Lower bounds from smaller clusters, for charges (−1, −1, +3, −1, −1) of masses (3, 3, 2, 1.5, 1) in a plane

Five point charges move in a continuous plane, with H = Σ pᵢ²/2mᵢ + Σᵢ<ⱼ qᵢqⱼ/rᵢⱼ and ħ = 1. Particles 1 to 5 have charges −1, −1, +3, −1, −1 and masses 3, 3, 2, 1.5, 1. E is the bottom of the spectrum, at zero total momentum, with identical particles symmetric in space. Labels such as 13 name groups of particles. Bound E by splitting H.

Bounds are rounded outwards (lower ones down, upper ones up). Gaps, and percentages of them, come from the printed numbers.

If H is split into pieces, E is at least the sum of their ground energies. An attraction −g/r with kinetic energy νk²/2, where the momentum k is conjugate to the separation, has the ground energy −2g²/ν. An isolated pair has ν = 1/mᵢ + 1/mⱼ:
attracting pairs | g | ν | energy alone
13, 23 | 3 | 5/6 | −21.6
34 | 3 | 7/6 | −108/7
35 | 3 | 1.5 | −12

Drop the repulsions (12, 14, 15, 24, 25, 45) and divide each particle's kinetic energy equally among its attractions. Rounded down, the pairs get ν₁₃ = ν₂₃ = 11/24; ν₃₄ = 19/24; ν₃₅ = 1.125, so E ≥ −2[2 × 9/(11/24) + 9/(19/24) + 9/1.125] ≥ −117.29. Better, particle 3 gives 0.5 to 13 and 0.5 to 23. Then ν₁₃ = ν₂₃ = 7/12; ν₃₄ = 2/3; ν₃₅ = 1, and E ≥ −2[2 × 9/(7/12) + 9/(2/3) + 9/1] ≥ −106.72.

At zero total momentum p₁ can be eliminated, and any combination Σcₙpₙ with cⱼ − cᵢ = 1 (and c₁ = 0) is conjugate to the separation of i and j. A semidefinite program picks
k₁₃ = 0.682p₂ + p₃ + 0.669p₄ + 0.652p₅, ν₁₃ = 0.715
k₂₃ = −0.682p₂ + 0.318p₃ − 0.014p₄ − 0.03p₅, ν₂₃ = 0.715
k₃₄ = −0.173p₃ + 0.827p₄ + 0.018p₅, ν₃₄ = 0.991
k₃₅ = −0.107p₃ + 0.005p₄ + 0.893p₅, ν₃₅ = 1.288
To three decimals, Σνk² is 0.665p₂² + 0.832p₃² + 0.998p₄² + 1.332p₅² + 0.665p₂·p₃ + 0.666p₂·p₄ + 0.665p₂·p₅ + 0.665p₃·p₄ + 0.666p₃·p₅ + 0.665p₄·p₅, and twice the kinetic energy is 0.667p₂² + 0.833p₃² + p₄² + 1.333p₅² + 0.667p₂·p₃ + 0.667p₂·p₄ + 0.667p₂·p₅ + 0.667p₃·p₄ + 0.667p₃·p₅ + 0.667p₄·p₅. Unrounded, the latter minus the former is positive semidefinite. So E ≥ −2[2 × 9/0.715 + 9/0.991 + 9/1.288] ≥ −82.49.

A triple can also keep part of a repulsion. Each takes a positive part of the kinetic form, which fixes its three ν (rounded here, with their shares of the isolated values; the rest of each is spent in triples that lack that pair). Its energy is at least inf (hφ)/φ for its Hamiltonian h and any φ > 0 (Barta). Here log φ is a polynomial of 255 terms in compactified distances, and Bernstein expansions verify the infimum. With optimized shares:
123: potential −1.44/r₁₃ − 1.44/r₂₃ + 1/r₁₂, with ν₁₃ = 0.3854 (46%), ν₂₃ = 0.3854 (46%), ν₁₂ = 0.1854 (28%). Its pair 13 alone would have −10.76, and the triple is above −15.041.
134 (and likewise 234): potential −0.96/r₁₃ − 1.14/r₃₄ + 1/r₁₄, with ν₁₃ = 0.2572 (31%), ν₃₄ = 0.4006 (34%), ν₁₄ = 0.2133 (21%). Its pair 13 alone would have −7.166, and the triple is above −8.173.
135 (and likewise 235): potential −0.6/r₁₃ − 1.05/r₃₅ + 1/r₁₅, with ν₁₃ = 0.1615 (19%), ν₃₅ = 0.4692 (31%), ν₁₅ = 0.2640 (20%). Its pair 35 alone would have −4.699, and the triple is above −4.774.
345: potential −0.72/r₃₄ − 0.9/r₃₅ + 1/r₄₅, with ν₃₄ = 0.2960 (25%), ν₃₅ = 0.4575 (31%), ν₄₅ = 0.3583 (21%). Its pair 35 alone would have −3.541, and the triple is above −3.603.
So E ≥ −15.041 − 2 × 8.173 − 2 × 4.774 − 3.603 ≥ −44.54.

From above, 300 correlated Gaussians give E ≤ −41.37, in ball arithmetic. Relative to that energy:
pieces | E ≥ | gap | seconds
pairs, equal shares | −117.29 | 184% | –
pairs, tuned shares | −106.72 | 158% | –
pairs, mixed momenta | −82.49 | 99% | 0.02
triples | −44.54 | 7.7% | 200
Thus −44.54 ≤ E ≤ −41.37, from the row for triples. Triples close 92% of the gap that pairs leave.

The rest is uncertified. The triples' own trial energies add up to −44.01, so up to about 17% of their gap comes from bounding them, and the rest from the splitting. With the repulsions dropped, the best triples would give about −80.9. In the Gaussian state the repulsion is 7.85 (12), 10.2 (14, 24), 3.74 (15, 25) and 1.51 (45), or 57% of the pairs' gap of 41.12. Each triple's mean in that state exceeds its bound. The last column is the loss, relative to |E|, of the best splitting without that triple and its copies.
triple | mean | excess, over all copies | loss without it
123 | −14.417 | 0.624 | 21%
134 (×2) | −7.556 | 1.234 | 30%
135 (×2) | −4.342 | 0.864 | 21%
345 | −3.165 | 0.438 | 5.7%

The relaxations' optimal ⟨1/r⟩, beside the Gaussian state's:
pairs | coupling | pairs' optimum | triples' optimum | Gaussians
12 | +1 | dropped | 6.7 | 7.85
13, 23 | −3 | 16.8 | 13 | 13.0
14, 24 | +1 | dropped | 4.1 | 5.09
15, 25 | +1 | dropped | 2.5 | 1.87
34 | −3 | 12.1 | 7.1 | 7.07
35 | −3 | 9.32 | 4.1 | 2.20
45 | +1 | dropped | 1.7 | 1.51